Flux 0 or π in the Hubbard model on the frustrated diamond chain

Spin-½ electrons move on an infinite one-dimensional lattice with sites A, B and C in each cell. Each cell's bonds, with the far end's cell offset in brackets, are of two types:
  α (sides): A–B, A–C, B–A(1), C–A(1)
  β (short diagonals): B–C
Coordination numbers are 4 for A, and 3 for B and C.

  H = −Σ_bonds t T_ij + Σ_sites U d_i,

with T_ij = Σ_σ (c†_iσ c_jσ + h.c.), n_i = n_i↑ + n_i↓ and d_i = n_i↑ n_i↓. Here t = 1 and U = 4. In a second model t has the opposite sign on A–C and B–A(1), in every cell. Which has the lower ground-state energy per site e, at n = 1/3, 2/3, 1, 4/3 and 5/3 electrons per site?

Bounds are rounded outwards (lower ones down, upper ones up). Gaps come from the printed numbers.

Only the product of signs around a ring matters. The mean diagonal element of the k-th power of the matrix −t_ij sums closed walks of k steps. For k = 2 to 5 it is 10/3, −4, 22 and −140/3 in the first model, and 10/3, 4, 22 and 140/3 in the second, so rings of three sites tell them apart.

Lower bounds come from Anderson's argument. In a symmetry-averaged state equivalent terms have equal means, so one cell of H − μ Σ n_i has the same mean as any cluster operator h with the same total coefficient for each type of term. That mean is at least the lowest level of h over all particle numbers. The equivalent sites are B ~ C. In the second model the symmetries may change signs of c, so within a type a hopping on a reversed bond counts with a minus sign. The coefficients are optimized on the sites A0 B0 C0 A1, and then on B0 C0 A1 B1 C1 A2 B2 C2, there with T_ij and S_i·S_j allowed on further pairs (S_i the spin at i), in 7 s a point. Sites are named by position, so B1 is site B of cell 1. Upper bounds are from matrix-product states of bond dimension up to 56. The gap between the two is given relative to the energy that the upper bound gains over uncorrelated sites, filled at random so as to minimize just the on-site terms.

For the first model at n = 1, with sites numbered from 1 as listed, the coefficients on four sites, at μ = 1.97, round to
  h = −4(T_12 + T_13 + T_24 + T_34)/4 − T_23 + 4(d_1 + d_4)/2 + 8(d_2 + d_3)/2 − 1.97(n_1 + n_4)/2 − 3.94(n_2 + n_3)/2.
With 0, 1, 2, … electrons the lowest levels are about 0.00, −4.21, −7.67, −8.394, −8.392, −7.77, −5.87, −2.85, 0.18. The proved minimum gives e ≥ [−8.3940 + 1.97 × 3]/3 = −0.828.

For the second, the coefficients on four sites, at μ = 2.03, round to
  h = −2(T_12 + T_34)/2 + 2(T_13 + T_24)/2 − T_23 + 4(d_1 + d_4)/2 + 8(d_2 + d_3)/2 − 2.03(n_1 + n_4)/2 − 4.06(n_2 + n_3)/2.
The levels are about 0.00, −3.03, −6.05, −7.95, −8.572, −8.574, −7.85, −4.39, −0.18. The proved minimum gives e ≥ [−8.5740 + 2.03 × 3]/3 = −0.828.

The table's other lower bounds, including all those on 8 sites, come from separate certificates that are not shown. Unless stated otherwise, what follows uses the better lower bound in each row.
n | model | lower bound, 4 sites | lower bound, 8 sites | upper bound | uncorrelated sites | gap
1/3 | first | −1.058 | −0.993 | −0.955 | 0 | 4.0%
1/3 | second | −0.714 | −0.659 | −0.617 | 0 | 6.8%
2/3 | first | −1.410 | −1.318 | −1.283 | 0 | 2.7%
2/3 | second | −1.024 | −0.921 | −0.879 | 0 | 4.8%
1 | first | −0.828 | −0.715 | −0.662 | 0 | 8.0%
1 | second | −0.828 | −0.715 | −0.662 | 0 | 8.0%
4/3 | first | 0.309 | 0.412 | 0.455 | 1.333 | 4.9%
4/3 | second | −0.077 | 0.015 | 0.050 | 1.333 | 2.7%
5/3 | first | 1.953 | 2.008 | 2.050 | 2.667 | 6.8%
5/3 | second | 1.608 | 1.674 | 1.711 | 2.667 | 3.9%

The second energy minus the first lies, at
  n = 1/3: between −0.659 + 0.955 = 0.296 and −0.617 + 0.993 = 0.376, so the first model is lower.
  n = 2/3: between −0.921 + 1.283 = 0.362 and −0.879 + 1.318 = 0.439, so the first model is lower.
  n = 1: between −0.715 + 0.662 = −0.053 and −0.662 + 0.715 = 0.053, so these bounds do not decide. The energies are in fact equal: up to signs of c the second model reverses every t, and so does particle–hole conjugation.
  n = 4/3: between 0.015 − 0.455 = −0.44 and 0.050 − 0.412 = −0.362, so the second model is lower.
  n = 5/3: between 1.674 − 2.050 = −0.376 and 1.711 − 2.008 = −0.297, so the second model is lower.
The 4-site bounds already decide n = 1/3, 2/3, 4/3 and 5/3. By continuity the two energies cross between n = 2/3 and 4/3.